Bose–Bose mixture on the square bilayer at filling 1/2 + 1/2

Each site of the infinite square bilayer (one layer directly above the other) holds any number of bosons a and b, with n = n_a + n_b. A site has 4 in-plane bonds and 1 interlayer bond.
H = −Σ_in-plane K_ij − 2 Σ_interlayer K_ij + Σ u_i, with K_ij = a_i†a_j + ½b_i†b_j + h.c. and u = 30n_a(n_a − 1) + 30n_b(n_b − 1) + 120n_a n_b.
Bound e, the lowest energy per site at mean density ⟨n_a⟩ = 1/2 and ⟨n_b⟩ = 1/2.

Bounds and percentage ranges are rounded outwards (lower ends down, upper ends up). Gaps and other percentages come from the printed numbers.

Anderson's bound writes H as a sum of overlapping cluster Hamiltonians h, each at least its lowest level. A chemical potential handles the density: replacing u by v = u − 3.69n_a − 4.55n_b shifts e by −4.12. Each h conserves N = Σ n, so small N can be diagonalized (levels at or near the minimum are rounded down, to certified floors). For the tail of large N, h is bounded by a sum of one-site floors, since K_ij ≤ κ_i + κ_j with κ = n_a + ½n_b, and minimizing over the composition gives u ≥ 30n² − 30n. Of the coefficients of n_a and n_b, the lower is used for n.
An in-plane bond has h = −K₁₂ + (1/6)(v₁ + v₂). On |a, b⟩, |ab, 0⟩ (symmetrized) it is [−103/75, −3/2; −3/2, 1397/75]. For N = 0…2 the lowest levels, with their (N_a, N_b), are 0, −1.6151 (1, 0), −1.6157 (0, 2). For whole n the floor is 5n² − 6.615n ≥ 8n − 9.615 on each end, so h ≥ 8N − 19.23, which is at least 4.77 from N = 3 on.
An interlayer bond has 2 times the h of an in-plane bond.
So e ≥ 4.12 + 2 × (−1.6157) + 1/2 × (−3.2314) ≥ −0.728.

For the star of bonds around a site, let h be 0.85u − 23.96n_a − 24.25n_b at the centre, plus the mean of 0.08u − 0.27n_a − 0.26n_b − 2K over its 4 in-plane neighbours, plus 0.07u − 1.37n_a − 1.35n_b − K for its interlayer neighbour. For N = 0…11 the lowest levels, with their (N_a, N_b), are 0, −24.271 (0, 1), −25.653 (1, 1), −25.748 (1, 2), −25.858 (4, 0), −25.933 (5, 0), −25.9424 (1, 5), −25.035 (7, 0), −24.018 (8, 0), −22.881 (9, 0), −21.603 (10, 0), −19.649 (11, 0). For whole n the floor is 25.5n² − 52.46n ≥ 2n − 28.96 on the centre, 0.6n² − 1.1675n ≥ 2n − 4.1025 on each of 4 tips and 2.1n² − 4.47n ≥ 2n − 4.54 on one tip, so h ≥ 2N − 49.91, which is at least −25.91 from N = 12 on. The stars add up to H with u replaced by u − 25.6n_a − 25.86n_b, so e ≥ 25.73 − 25.9424 ≥ −0.213.

Trial states bound e from above. The best Gutzwiller product of one-site states that was found without phase separation has n = 1. On-site energy 0 and hopping 0 give e ≤ 0.000. Products of clusters of 2 sites, holding all the interlayer bonds, give −0.083. Separating the species, each at density 1, in a Mott state dressed with particle–hole pairs, gives 1/2 × (−0.262) + 1/2 × (−0.066), or e ≤ −0.164.

In the table, a cluster's bonds first have equal weights within a class, each with its share of its ends. Then each u, n_a, n_b and bond gets its own weight. The chemical potential is optimized for every entry. Sectors up to the listed N (lower for a row's smaller clusters) are certified one by one, on symmetric states, which hold the lowest level by Perron–Frobenius. Gaps from the reweighted bounds to −0.164 are relative to T = 0.327, the size of the retained hopping energy in the phase-separated state.
clusters | sites | N ≤ | states in the largest sector | e ≥ (equal) | e ≥ (reweighted) | gap | seconds
bonds | 2, 2 | 18 | 50 | −0.727 | −0.727 | 172% | 1
pairs of adjacent bonds of one class + interlayer bonds | 3, 2 | 6 | 52 | −0.619 | −0.520 | 109% | 0.3
4-rings | 4, 4 | 8 | 313 | −0.394 | −0.383 | 67% | 2
stars | 6 | 11 | 7897 | −0.276 | −0.207 | 13% | 20

Once averaged over the lattice's symmetries, a state has the same ⟨n⟩, ⟨u⟩ and ⟨K⟩ throughout each class, and reweighting exploits that. The optimum of the equally weighted stars has these uncertified averages:
part | averages | its best share of the class's u or K
α: 1 site of degree 5 | ⟨n⟩ = 1.00, ⟨u⟩ = 0.45 | 0.85
β: 4 sites of degree 1 | ⟨n⟩ = 1.00, ⟨u⟩ = 0.09 | 0.08
γ: 1 site of degree 1 | ⟨n⟩ = 1.00, ⟨u⟩ = 0.22 | 0.07
4 in-plane bonds α–β | ⟨K⟩ = 0.16 | 1.00
1 interlayer bond α–γ | ⟨K⟩ = 0.26 | 1.00
After reweighting, ⟨u⟩ = 0.26 on sites, ⟨K⟩ = 0.13 on in-plane bonds and ⟨K⟩ = 0.20 on interlayer bonds. Leaving the weights of n or of u unoptimized gives −0.242 or −0.276. With all weights free, also making equivalent sites agree on every P(n) up to n = 4 adds nothing visible. At the reweighted optimum (−0.207) the 6-site cluster has N = 6 (other N have weight under 0.01). Thus −0.207 ≤ e ≤ −0.164, and the Gutzwiller bound is too high by 50% to 64% of T.

With the hopping scaled by s, using reweighted 4-rings (the Gutzwiller bound stays at 0):
s | e ≥
1/4 | −0.024
1/2 | −0.095
3/4 | −0.214
5/4 | −0.603
3/2 | −0.877
2 | −1.588
As e is concave in s, the true hopping energy at s = 1 is at least (−1.588 + 0.164)/1 = −1.424 and at most (−0.164 + 0.024)/0.75 < −0.186.